Counting the levels of PH¹⁵⁺ under −11.52 at R = 2.5

An electron in ℝ³ has H = −½Δ − 15/r_A − 1/r_B in atomic units, with A and B fixed 2.5 apart. How many states, not counting spin, lie below E = −11.52?

Intervals for energies are rounded outwards (lower ends down, upper ends up). The percentage comes from the printed numbers.

The united atom, of charge 16, has n < 10/3 there, or 1 + 4 + 9 = 14 states. The classical phase space holds 10.7. None of this is a proof.

With ξ = (r_A+r_B)/2.5, η = (r_B−r_A)/2.5 and axial angular momentum ±m, 2r_Ar_B(H + 11.52) splits into
X = −∂(ξ²−1)∂ + m²/(ξ²−1) + 36(ξ²−1) − 40ξ and Y = −∂(1−η²)∂ + m²/(1−η²) + 36(1−η²) − 35η.
Its positive prefactor keeps the number of negative directions, so each pair of eigenvalues with αᵢ + βⱼ < 0 is one level under −11.52, whose united-atom name has l = j+m and n = i+l+1. On Laguerre and Legendre series X and Y are diagonal plus squares. Dropping all squares gives αᵢ ≥ 12(2i+m+1) − m²/4 − 430/9 and βⱼ ≥ l(l+1) − 35. Keeping the squares among the first N and L coefficients raises these floors, and setting the other coefficients to zero gives ceilings. That brackets the number of levels at each m:
N | L | m=0 | m=1 | m=2 | m≥3 | states | time
0 | 0 | 0–20 | 0–14 | 0–8 | 0–5 | 0–74 | 1 ms
2 | 3 | 2–15 | 1–9 | 0–4 | 0–1 | 4–43 | 4 ms
3 | 5 | 4–11 | 2–4 | 1 | 0 | 10–21 | 5 ms
4 | 7 | 5–7 | 3 | 1 | 0 | 13–15 | 6 ms
5 | 9 | 6 | 3 | 1 | 0 | 14 | 7 ms

Here are the eigenvalues, each certified to a unit in its last place, and the last β with which each α has a negative sum. All of them grow with m, so the first empty m ends the list.
m = 0: α = −30.6, −9.0, 16.6, 45.5, …; β = −21.2, 4.7, 26.7, 41.2, …. −30.6 pairs up to 26.7 (1sσ to 3dσ); −9.0 pairs up to 4.7 (2sσ, 3pσ); 16.6 pairs up to −21.2 (3sσ).
m = 1: α = −20.9, 2.8, 30.2, …; β = −7.3, 16.8, 36.4, …. −20.9 pairs up to 16.8 (2pπ, 3dπ); 2.8 pairs up to −7.3 (3pπ).
m = 2: α = −11.1, 14.7, …; β = 6.8, 29.0, …. −11.1 pairs up to 6.8 (3dδ).
m = 3: α = −1.1, …; β = 21.1, …. No sum is negative.
That makes exactly 6 + 2×(3 + 1) = 14 states.

The last level in is 3sσ, in [−12.9, −12.8], and the first out is 4fσ, in [−7.9, −7.8]. Phase space was 24% too low.

At R = 1.25, X's last terms become 9(ξ²−1) − 20ξ, and Y's 9(1−η²) − 17.5η.
m = 0: α = −16.9, −7.0, 6.8, 23.4, …; β = −9.8, 4.2, 14.4, 19.7, …. −16.9 pairs up to 14.4 (1sσ to 3dσ); −7.0 pairs up to 4.2 (2sσ, 3pσ); 6.8 pairs up to −9.8 (3sσ).
m = 1: α = −13.2, −1.0, 14.3, …; β = −2.0, 10.5, 19.2, …. −13.2 pairs up to 10.5 (2pπ, 3dπ); −1.0 pairs up to −2.0 (3pπ).
m = 2: α = −9.2, 4.9, …; β = 6.3, 17.5, …. −9.2 pairs up to 6.3 (3dδ).
m = 3: α = −4.9, …; β = 15.1, …. No sum is negative.
That makes exactly 6 + 2×(3 + 1) = 14 states.

At R = 5, X's last terms become 144(ξ²−1) − 80ξ, and Y's 144(1−η²) − 70η.
m = 0: α = −58.5, −13.0, 36.5, 89.6, …; β = −44.2, 5.8, 51.7, 89.7, …. −58.5 pairs up to 51.7 (1sσ to 3dσ); −13.0 pairs up to 5.8 (2sσ, 3pσ); 36.5 pairs up to −44.2 (3sσ).
m = 1: α = −36.8, 10.7, 62.1, …; β = −18.2, 29.8, 73.5, …. −36.8 pairs up to 29.8 (2pπ, 3dπ); 10.7 pairs up to −18.2 (3pπ).
m = 2: α = −15.0, 34.5, …; β = 7.8, 53.8, …. −15.0 pairs up to 7.8 (3dδ).
m = 3: α = 6.8, …; β = 33.9, …. No sum is negative.
That makes exactly 6 + 2×(3 + 1) = 14 states.